Is there a complete gap above band 1 of an oblique lattice with plane group p1?

An atom in the infinite continuum has H = −∇² + V with

V = 1.5 cos x − 1.5 sin y − 1.5 cos(x − y).

The coordinates are the phases bᵢ·r of the cell's reciprocal basis, so ∇² = ∂x² + 0.5∂x∂y + 2∂y², with energies in units of ħ²b₁²/2m. Reciprocal vectors G = (h, j) have integer entries, and |G|² = h² + 0.5hj + 2j². Bound Δ = min E₂(k) − max E₁(k), over the whole Brillouin zone of the primitive cell. Γ is the point k = 0.

Bounds are rounded outwards (lower ones down, upper ones up), and squared distances are rounded up. Percentages and bounds on Δ come from the printed numbers, unless marked “before rounding” or “by slope”.

Term by term V ≥ −(1.5×1 + 1.5×1 + 1.5×1) = −4.5, and subdividing the cell proves V ≥ v = −3.9. Treated as separate oscillators (uncertified), the wells give Δ ≈ 1.9.

well at (in units of π) | per primitive cell | V | curvatures κ | quanta √(2κ) | lowest level
(5/6, 2/3) | 1 | −3.90 | 1.85, 5.29 | 1.92, 3.25 | −1.32

Symmetry and time reversal leave 1/2 of the zone, a polygon with corners (4/31, −16/31), (−4/31, 16/31), (19/31, −14/31), (12/31, 14/31) and (12/31, −17/31), where |k|² ≤ 20/31. Plane waves up to a cutoff give upper bounds. On the rest H(k) ≥ d(G) = (|G| − |k|max)² − 3.9. If every d exceeds 0.1, subtracting Σ V|G⟩⟨G|V/(d − 0.1) over them (Schur) gives a lower matrix, whose levels below 0.1 are lower bounds at every k. Where a coarse search puts the edges, the two matrices give:

G² up to | waves | least d | E₁ at (1/2, −1/2) | E₂ at (1/2, 0)
5 | 13 | (√7 − 0.803)² − 3.9 ≈ −0.5 | ≤ −1.40, no lower bound | ≤ −0.03, no lower bound
10 | 27 | (√12.5 − 0.803)² − 3.9 ≈ 3.6 | [−1.550, −1.535] | [−0.1273, −0.1176]
20.5 | 51 | (√22.5 − 0.803)² − 3.9 ≈ 11.6 | [−1.54268, −1.54220] | [−0.12145, −0.12137]
41 | 97 | (√45 − 0.803)² − 3.9 ≈ 31.0 | [−1.54253, −1.54252] | [−0.12142, −0.12141]

With 97 waves, the symmetry points and corners show that Δ ≤ −0.12 + 1.55 = 1.43:

k | levels for V = 0 | E₁ | E₂
Γ | 0, 1 (×2) | [−1.60, −1.59] | [0.00, 0.01]
(1/2, 0) | 1/4 (×2) | [−1.59, −1.58] | [−0.13, −0.12]
(0, 1/2) | 1/2 (×2) | [−1.55, −1.54] | [0.01, 0.02]
(1/2, −1/2) | 5/8 (×2) | [−1.55, −1.54] | [−0.01, 0.00]
(4/31, −16/31) | 16/31 (×2) | [−1.55, −1.54] | [0.00, 0.01]
(19/31, −14/31) | 20/31 (×3) | [−1.55, −1.54] | [−0.02, −0.01]

In between, use that H(k) − |k|² is affine in k. Cut the domain into six cells and freeze the lowest state of each centre. Its energy is at least E₁ and convex in k, so the corners prove E₁ ≤ −1.17:

corners | top Ritz value there
(0, 0), (−4/31, 16/31), (12/31, 14/31) | −1.37, −1.43, −1.39
(4/31, −16/31), (0, 0), (8/31, −1/31) | −1.31, −1.53, −1.52
(4/31, −16/31), (19/31, −14/31), (8/31, −1/31) | −1.40, −1.44, −1.42
(4/31, −16/31), (19/31, −14/31), (12/31, −17/31) | −1.48, −1.47, −1.53
(8/31, −1/31), (0, 0), (12/31, 14/31) | −1.54, −1.50, −1.29
(8/31, −1/31), (19/31, −14/31), (12/31, 14/31) | −1.56, −1.20, −1.17

For E₂, cut the domain afresh, and in each cell add to the lower matrix a large multiple of the projector on the centre's lowest state. That has rank one, so the least eigenvalue μ is still at most E₂. For any point c, μ − |k − c|² is concave in k, so its least value at the corners bounds the whole cell. With rounded entries this gives E₂ ≥ −0.49:

corners | μ there | c | squared distance to c | least difference
(0, 0), (−4/31, 16/31), (12/31, 14/31) | −0.07, 0.00, −0.15 | (0.22, 0.25) | 0.21, 0.22, 0.13 | −0.28
(4/31, −16/31), (0, 0), (8/31, −1/31) | −0.09, 0.00, −0.10 | (0.19, −0.27) | 0.14, 0.16, 0.13 | −0.23
(4/31, −16/31), (19/31, −14/31), (8/31, −1/31) | −0.11, −0.05, −0.08 | (0.22, −0.29) | 0.13, 0.18, 0.14 | −0.24
(4/31, −16/31), (19/31, −14/31), (12/31, −17/31) | −0.05, −0.08, −0.02 | (0.4, −0.48) | 0.09, 0.05, 0.01 | −0.14
(8/31, −1/31), (0, 0), (12/31, 14/31) | −0.07, −0.07, −0.17 | (0.22, 0.26) | 0.17, 0.22, 0.12 | −0.29
(8/31, −1/31), (19/31, −14/31), (12/31, 14/31) | −0.10, −0.04, −0.12 | (0.49, 0.02) | 0.07, 0.44, 0.37 | −0.49

Conversely, E₁ ≥ −1.542526 at (1/2, −1/2) and E₂ ≤ −0.121414 at (1/2, 0), so Δ ≤ 1.421112. The slack is the distance to that, as a share of its size. Now bisect the worst cell repeatedly, each half keeping its parent's bound if that is better. Here the corner values and distances aren't rounded. For comparison, the last column uses only that √(E + 3.9) has slope at most 1 in k, with at least as many cells.

cells | max E₁ ≤ | min E₂ ≥ | Δ ≥ | slack | time | Δ ≥, by slope
3 + 3 | −0.77 | −0.78 | −0.01 | 101% | 48 ms | −5.03
6 + 6 | −1.17 | −0.48 | 0.69 | 51% | 0.1 s | −3.03
24 + 24 | −1.477 | −0.136 | 1.341 | 5.6% | 0.6 s | −0.24
100 + 100 | −1.5380 | −0.1215 | 1.4165 | 0.32% | 2.4 s | 0.66
400 + 100 | −1.542515 | −0.121416 | 1.421099 | 0.00091% | 4.7 s | 1.10

So 1.421099 ≤ Δ ≤ 1.421112, and the gap is complete. Before rounding, the cutoff's uncertainty in the two levels behind the upper bound makes up under 1% of this interval. Discarding the cells whose bounds rule them out puts the maximum within 0.089 of (1/2, −1/2) and the minimum within 0.0025 of (1/2, 0), up to symmetry, so the gap is indirect. The oscillator estimate is about 1.3 times the gap.

The same proof at other depths gives:

V scaled by | max E₁ | min E₂ | Δ
0.25 | [0.23, 0.24] | [0.35, 0.36] | [0.11, 0.13]
0.5 | [−0.30, −0.29] | [0.31, 0.33] | [0.60, 0.63]
0.75 | [−0.90, −0.89] | [0.15, 0.16] | [1.04, 1.06]
1 | [−1.542526, −1.542515] | [−0.121416, −0.121414] | [1.421099, 1.421112]